A moment hierarchy for spins 5/2 on a polyhedron of 6 quadrilaterals and 6 pentagons

All 17 sites have spin s = 5/2. H = Σ J Sᵢ·Sⱼ over 27 bonds:
J = 1 on the path 1–2–…–17, 1–10, 1–15, 2–16, 3–9, 4–7, 5–16, 6–17, 7–12, 8–11, 10–14, 13–17
It has 1.7×10¹³ states and 6 site symmetries. Enclose its ground-state energy E₀.

Bounds are rounded outwards (lower ones down, upper ones up). Gaps and percentages come from the printed bounds.

Luttinger–Tisza. As a matrix, J + diag(μ) ⪰ 0 for μ = 2.63 on {1,5,6,8,11,15}, 2.32 on {2,4,9,12,14,17}, 1.78 on {3,13} and 3.49 on {7,10,16}. Then H + ½Σ μSᵢ² is a sum of squares, and E₀ ≥ −½Σ μ s(s+1) = −½(6×2.63×8.75 + 6×2.32×8.75 + 2×1.78×8.75 + 3×3.49×8.75) ≥ −191.32. With s² instead, unentangled states have ⟨H⟩ ≥ −136.66.

Or split H into solvable pieces and their symmetry images, and add up the minima. S(A) sums the spins on the sites A:
  0.5 S₇·S(4,6,8,12) ≥ −0.5×(5/2)×(10 + 1) = −13.75; likewise S₁₀·S(1,9,11,14) and S₁₆·S(2,5,15,17)
  0.5 S₁·S(2,10,15) ≥ −0.5×(5/2)×(15/2 + 1) = −10.625 [6 images]
  0.5 S₂·S(1,3,16) ≥ −0.5×(5/2)×(15/2 + 1) = −10.625 [6 images]
  0.5 S₃·S(2,4,9) ≥ −0.5×(5/2)×(15/2 + 1) = −10.625; likewise S₁₃·S(12,14,17)
Pairs in several pieces get their full J: 2×0.5 = 1 on 1–2, 1–10, 1–15, 2–3, 2–16 (and pairs equivalent by symmetry). So E₀ ≥ −3×13.75 − 6×10.625 − 6×10.625 − 2×10.625 = −190. Luttinger–Tisza's optimum would make 0.5 S₇·S(4,6,8,12) ≈ −15.3, below its minimum.

Matrix-product states of spin 1/2 keeping 10, 30, 100 and 300 multiplets (85 s) certify E₀ ≤ −145.87, −150.66, −152.87 and −153.63. From below, minimize ⟨H⟩ over moments that obey ⟨O†O⟩ ≥ 0 for O in a growing span of operators, and two commutator conditions that any ground state meets. Quadratics are Sᵢ·Sⱼ, Sᵢ×Sⱼ and the symmetric traceless tensors SᵢᵃSⱼᵇ (also with i = j). Gaps are relative to the best trial energy, −153.63:
  the identity and the 17 spins, which is Luttinger–Tisza with the best μ (27 moments, <0.1 s): E₀ ≥ −191.12, gap 24%
  + quadratics on the 27 bonds (292 moments, 0.2 s): E₀ ≥ −159.60, gap 3.9%
  + quadratics on 75 pairs within distance 2 (1183 moments, 2 s): E₀ ≥ −158.86, gap 3.4%
  + quadratics on all 136 pairs (1630 moments, 9 s): E₀ ≥ −157.73, gap 2.7%
  + ⟨[H, Sᵢ·Sⱼ×Sₖ]⟩ = 0 (1630 moments, 5 s): E₀ ≥ −157.63, gap 2.6%
  + ⟨[O†, [H, O]]⟩ ≥ 0 (1630 moments, 23 s): E₀ ≥ −156.96, gap 2.2%
So −9.233 ≤ E₀/17 ≤ −9.037. Entanglement gains at least −136.66 + 153.63 = 16.97, and the enclosure's width, 3.33, is 20% of that.

The quadratics gain 33.39 in reaching −157.73. That bound falls to −161.05 (10% of the gain lost) without Sᵢ·Sⱼ, falls to −184.46 (80% of the gain lost) without Sᵢ×Sⱼ and falls to −157.78 (under 1% of the gain lost) without the tensors.

Uncertified mean ⟨Sᵢ·Sⱼ⟩ in the last relaxation (trial state in brackets), for 48 of the 136 pairs:
  distance 1: −6.22 (−5.99) on 6 pairs like 1–2, −5.68 (−5.58) on 6 pairs like 1–10, −7.00 (−6.99) on 3 pairs like 1–15, −4.74 (−4.53) on 6 pairs like 2–3, −6.02 (−6.00) on 6 pairs like 2–16
  distance 2: 1.29 (1.03) on 6 pairs like 1–3, 2.60 (2.70) on 6 pairs like 1–9
  distance 3: 0.27 (0.42) on 6 pairs like 1–4
  distance 4: 1.68 (1.74) on 3 pairs like 1–6
The pieces' gap of 24% arises as the trial state's unrounded correlations give 0.5 S₇·S(4,6,8,12) ≈ −11.6 against −13.75, 0.5 S₁·S(2,10,15) ≈ −9.3 against −10.625, 0.5 S₂·S(1,3,16) ≈ −8.3 against −10.625 and 0.5 S₃·S(2,4,9) ≈ −6.8 against −10.625.

With ⟨H⟩ at most the trial energy, quadratics and commutators certify that in any ground state ⟨Sᵢ·Sⱼ⟩, averaged over the 6 pairs like 2–3, is in [−5.72, −3.25], out of [−8.75, 6.25]. Likewise S(S+1) ≤ 22.2, so the total spin is at most 7/2.